Casimir inequalities for the spin-3/2 Heisenberg J₁–J₂ chain

Each site n ∈ ℤ has a spin Sₙ of length 3/2 (ħ = 1), and

H = Σₙ [Sₙ·Sₙ₊₁ + Sₙ·Sₙ₊₂].

Bound the ground-state energy per site, e, in exact rationals by adding angular momenta.

Bounds and percentage ranges are rounded outwards (lower ends down, upper ends up), but a fraction's decimal after ≈ is rounded to the nearest. The gap and percentages come from the printed bounds.

Averaged over n, let x = ⟨Sₙ·Sₙ₊₁⟩ and y = ⟨Sₙ·Sₙ₊₂⟩, so that e = x + y. A block here is two groups of spins, with one coupling inside each and one between them. The pairs in a group of total length A add up to [A(A + 1) − Σs(s + 1)]/2, and groups of lengths A ≥ B have a scalar product in [−B(A + 1), AB]. A block's lowest level is a linear inequality on the means, and a linear program combines these.

Single bonds give x ≥ −15/4 and y ≥ −15/4, so e ≥ −15/4 − 15/4 = −15/2 = −7.5.

Blocks of three spins:
- (S₁ + S₂ + S₃)² ≥ 3/4 (spin ½ or more) puts its three pairs' sum at or above (3/4 − 3×15/4)/2, so 2x + y ≥ −21/4 (the last optimum had −45/4).
- With S₁ + S₃ of length 0, 1, 2 or 3, 2 S₂·(S₁ + S₃) + 5 S₁·S₃ is at least 0 − 75/4 = −75/4, −5 − 55/4 = −75/4, −9 − 15/4 = −51/4 or −12 + 45/4 = −3/4, so 4x + 5y ≥ −75/4 (was −135/4).
Then e = (1/6)(2x + y) + (1/6)(4x + 5y) ≥ −7/8 − 25/8 = −4. An optimal point is x = −5/4, y = −11/4.

Blocks of up to four spins:
- With S₂ + S₃ of length 0, 1, 2 or 3, (S₁ + S₄)·(S₂ + S₃) + 2 S₂·S₃ is at least 0 − 15/2 = −15/2, −4 − 11/2 = −19/2, −8 − 3/2 = −19/2 or −12 + 9/2 = −15/2, so 2x + y ≥ −19/4 (was −21/4).
- S₃·(S₁ + S₅) ≥ −3/2×(3 + 1), so y ≥ −3.
Then e = (1/2)(2x + y) + (1/2)y ≥ −19/8 − 3/2 = −31/8 = −3.875. An optimal point is x = −7/8, y = −3. Such blocks of five or six gain nothing in x and y alone.

Bring in the uncoupled p = ⟨Sₙ·Sₙ₊₃⟩ and q = ⟨Sₙ·Sₙ₊₄⟩, which must cancel in the end:
- With S₁ + S₂ + S₄ + S₅ of length 0, 1, 2, 3, 4, 5 or 6, 8 S₃·(S₁ + S₂ + S₄ + S₅) + 3 (S₁·S₂ + S₁·S₄ + S₁·S₅ + S₂·S₄ + S₂·S₅ + S₄·S₅) is at least −45/2, −79/2, −99/2, −105/2, −105/2, −99/2 or −87/2, so 22x + 19y + 6p + 3q ≥ −105/2.
- With S₁ + S₂ of length 0, 1, 2 or 3, −4 S₅·(S₁ + S₂) + 3 S₁·S₂ is at least 0 − 45/4 = −45/4, −6 − 33/4 = −57/4, −12 − 9/4 = −57/4 or −18 + 27/4 = −45/4, so 3x − 4p − 4q ≥ −57/4.
- With S₁ + S₅ of length 0, 1, 2 or 3, 2 S₃·(S₁ + S₅) + S₁·S₅ is at least 0 − 15/4 = −15/4, −5 − 11/4 = −31/4, −9 − 3/4 = −39/4 or −12 + 9/4 = −39/4, so 4y + q ≥ −39/4.
- S₁·S₄ ≤ 3/2×3/2, so p ≤ 9/4.
Then e = (13/331)(22x + 19y + 6p + 3q) + (15/331)(3x − 4p − 4q) + (21/331)(4y + q) − (18/331)p ≥ −1365/662 − 855/1324 − 819/1324 − 81/662 = −2283/662 ≈ −3.4486. An optimal point is x = −1113/1324, y = −3453/1324, p = 9/4, q = 903/1324.

All two-group blocks of up to six among seven consecutive spins, with 6 unknowns, give e ≥ −3.4153 from 5 inequalities, a separate certificate that is not printed. The uncoupled p and q were picked with hindsight, by trying subsets of the means in this program's certificate.

From above, take products of blocks in which two groups at full length are coupled to their least total spin. The projection theorem gives the moments, and a bond between blocks has their product. Periods of 1, 2, 3, 4 and 6 sites were searched.
- Single spins, repeated every four sites: point S₁, S₄ up and S₂, S₃ down. Then x = (−2×9/4 + 2×9/4)/4 = 0 and y = −9/4, so e ≤ −9/4 = −2.25.
- Pairs: nothing lower was found.
- Up to four spins, repeated every four sites: couple S₁ + S₄ (spin 3) with S₂ + S₃ (spin 3) to a singlet, so that, for example, ⟨S₁·S₂⟩ = −3. Then x = (−2×3 + 9/4 + 0)/4 = −15/16 and y = (−2×3 + 2×0)/4 = −3/2, so e ≤ −39/16 = −2.4375.

Numerically, weighted clusters of 6 spins certify e ≥ −3.299 (0.3 s), and a matrix-product state of bond dimension 32 certifies e ≤ −3.087 (1 s). The gap between the rational bounds −3.4153 (from all two-group blocks) and −39/16 is 0.978, about 32% of |e| ≈ 3.087. By the numerical bounds, the rational lower bound's own error is 11 to 34% of that gap.

The matrix-product state has x = −0.687, y = −2.400, p = 1.299 and q = 1.058 (uncertified). Its excess over −2283/662, which includes its own error, is the sum of each inequality's slack times its multiplier:

inequality | slack | multiplier | product
22x + 19y + 6p + 3q ≥ −105/2 | 2.754 | 13/331 | 0.108
3x − 4p − 4q ≥ −57/4 | 2.761 | 15/331 | 0.125
4y + q ≥ −39/4 | 1.208 | 21/331 | 0.077
p ≤ 9/4 | 0.951 | 18/331 | 0.052

These products, from the rounded means, add up to 0.362.

With coupling J on the y bonds, e = x + Jy. Keep to coupled pairs. Other blocks then matter too:
- S₂·(S₁ + S₃) ≥ −3/2×(3 + 1), so x ≥ −3.
- With S₁ + S₃ of length 0, 1, 2 or 3, 2 S₂·(S₁ + S₃) + S₁·S₃ is at least 0 − 15/4 = −15/4, −5 − 11/4 = −31/4, −9 − 3/4 = −39/4 or −12 + 9/4 = −39/4, so 4x + y ≥ −39/4.

J | optimal x, y | e ≥
0 to 1/4 | −3, 9/4 | −3 + (9/4)J
1/4 to 1/2 | −5/2, 1/4 | −5/2 + (1/4)J
1/2 to 4 | −7/8, −3 | −7/8 − 3J